Weighted cluster bounds for the Hubbard model on the chain at n = 1

Spin-½ electrons move on an infinite one-dimensional lattice. The bonds are j–(j+1). Each site has two bonds.

  H = −Σ_bonds t T_ij + Σ_sites (U/2) q_i²,

with T_ij = Σ_σ (c†_iσ c_jσ + h.c.) and q_i = n_i − 1. Here t = 1 and U = 4. There is n = 1 electron per site, and e is the ground-state energy per site. How well do clusters of 2 to 8 sites, and stars, bound e from below?

Bounds are rounded outwards (lower ones down, upper ones up), and levels are rounded down unless marked “about”. Unless stated otherwise, gaps and percentages come from the printed numbers.

Single bonds. Sharing each site's terms equally among its bonds writes H as a sum of two-site operators h.
  1 per cell: h = −T_12 + (q_1² + q_2²). Its covalent and even ionic singlets form [[0, −2], [−2, 2]]. With N = 0 to 4 electrons the lowest levels are 2, 0, 1 − √5 ≥ −1.2361, 0 and 2.
The minima add, so e ≥ −1.2361.

Stars. Give each site its own terms and half of each of its bonds. Its neighbours then enter through a single orbital 2, with hopping ½√(Σt²).
  Σt² = 2 × 1², so h = −√0.5 T_12 + 2 q_1², with lowest levels 2, 1 − 0.5√6 ≥ −0.2248, 1 − √3 ≥ −0.7321, 1 − 0.5√6 ≥ −0.2248 and 2 for N = 0 to 4.
So e ≥ −0.7321.

Upper bounds come from trial states. Uncorrelated sites, filled at random so as to minimize just the on-site terms, have energy 0. A Hartree–Fock state in a doubled cell (local spins up to 0.38, hardly any net spin) gives e ≤ −0.4691. Matrix-product states of bond dimension 16, 40 and 100 give e ≤ −0.5720, −0.5735 and −0.5737. A gap is the distance from a lower bound to −0.5737, relative to the energy 0.5737 gained over the uncorrelated sites.

Anderson's clusters. Averaging a ground state over the lattice's symmetries keeps its energy and gives equivalent terms equal means. So if a cluster operator h has the same total coefficient, for each type of term, as one cell of H, then e = ⟨h⟩, which is at least the lowest level λ of h over all sectors of particle number and Sᶻ. Particle–hole symmetry makes a chemical potential unnecessary. A cluster's means refer to the lowest state of h, or to a mixture if there are several. The table gives the lower bound on e when each total is shared equally, and when the shares are optimized.
row | sites | bonds | largest sector | equal weights | optimized | gap | seconds
(a) | 0 1 2 | 2 | 9 | −0.7932 | −0.7208 | 26% | <0.1
(b) | 0 1 2 3 | 3 | 36 | −0.7825 | −0.6802 | 19% | <0.1
(c) | 0 1 2 3 4 | 4 | 100 | −0.6989 | −0.6203 | 8.1% | <0.1
(d) | 0 1 2 3 4 5 | 5 | 400 | −0.6976 | −0.6117 | 6.6% | 0.2
(e) | 0 1 2 3 4 5 6 | 6 | 1225 | −0.6618 | −0.5943 | 3.6% | 0.7
(f) | 0 1 2 3 4 5 6 7 | 7 | 4900 | −0.6618 | −0.5918 | 3.2% | 7
Optimized, (c) with 5 sites beats every equal-weight row.

Number the sites as listed, from 1. Row (a) has bonds 12 23. Its optimized weights round to
  h = −(T_12 + T_23)/2 + 0.28(q_1² + q_3²)/2 + 1.72 q_2².
With 0, 1, 2, … electrons the lowest levels are about 2.00, 0.01, −0.64, −0.721, −0.64, 0.01, 2.00. The proved minimum gives e ≥ −0.7208.

Row (c) has bonds 12 23 34 45. Its optimized weights round to
  h = −0.3(T_12 + T_45)/2 − 0.7(T_23 + T_34)/2 + 0.02(q_1² + q_5²)/2 + 1.17(q_2² + q_4²)/2 + 0.81 q_3².
The levels are about 2.00, 0.79, −0.07, −0.50, −0.609, −0.620, −0.609, −0.50, −0.07, 0.79, 2.00. The proved minimum gives e ≥ −0.6203.

Row (d) has bonds 12 23 34 45 56. Its optimized weights round to
  h = −0.17(T_12 + T_56)/2 − 0.5(T_23 + T_45)/2 − 0.33 T_34 + 0.03(q_1² + q_6²)/2 + 0.66(q_2² + q_5²)/2 + 1.31(q_3² + q_4²)/2.
The levels are about 2.00, 0.93, 0.15, −0.25, −0.55, −0.582, −0.612, −0.582, −0.55, −0.25, 0.15, 0.93, 2.00. The proved minimum gives e ≥ −0.6117.

Row (e) has bonds 12 23 34 45 56 67. In its certificate, h is the sum over rows of the coefficient times the average of the operators.
operators | equal share | mean at equal shares (uncertified) | optimized coefficient, rounded
T_ij, total −1:
  T_12, T_67 | 1/3 | 1.29 | −0.13
  T_23, T_56 | 1/3 | 0.89 | −0.35
  T_34, T_45 | 1/3 | 1.07 | −0.52
q_i², total 2:
  q_1², q_7² | 2/7 | 0.16 | −0.01
  q_2², q_6² | 2/7 | 0.23 | 0.5
  q_3², q_5² | 2/7 | 0.22 | 0.94
  q_4² | 1/7 | 0.24 | 0.57
The levels are about 2.00, 1.09, 0.39, −0.06, −0.38, −0.559, −0.594, −0.594, −0.594, −0.559, −0.38, −0.06, 0.39, 1.09, 2.00. The proved minimum gives e ≥ −0.5944. A separate certificate, not shown, has less rounded coefficients, and its own minimum over all particle numbers gives −0.5943. Equal weights let ⟨T_12⟩ exceed ⟨T_23⟩ by 0.40, and the optimum brings both to about 1.02.

Reweighting (e) gains 0.0675, or 77% of its gap at equal weights. By the unrounded bounds of separate runs, reweighting only q_i² gives 30% of that gain and only T_ij gives 13%.

The gap 0.0206 of (e) splits among the terms of H by the difference of their uncertified means:
term | coefficient per site | mean in the bound | in the best trial state | part of the gap
T_ij | −1 | 1.02293 | 0.97466 | 0.0483
q_i² | 2 | 0.21435 | 0.20047 | −0.0278
These approximate parts add up to 0.0205.

Result: −0.5918 ≤ e ≤ −0.5737, a gap of 3.2%. The lower bound comes from row (f), by a separate certificate that is not shown. The best mean-field energy found, −0.4691, is too high by 0.1046 to 0.1227.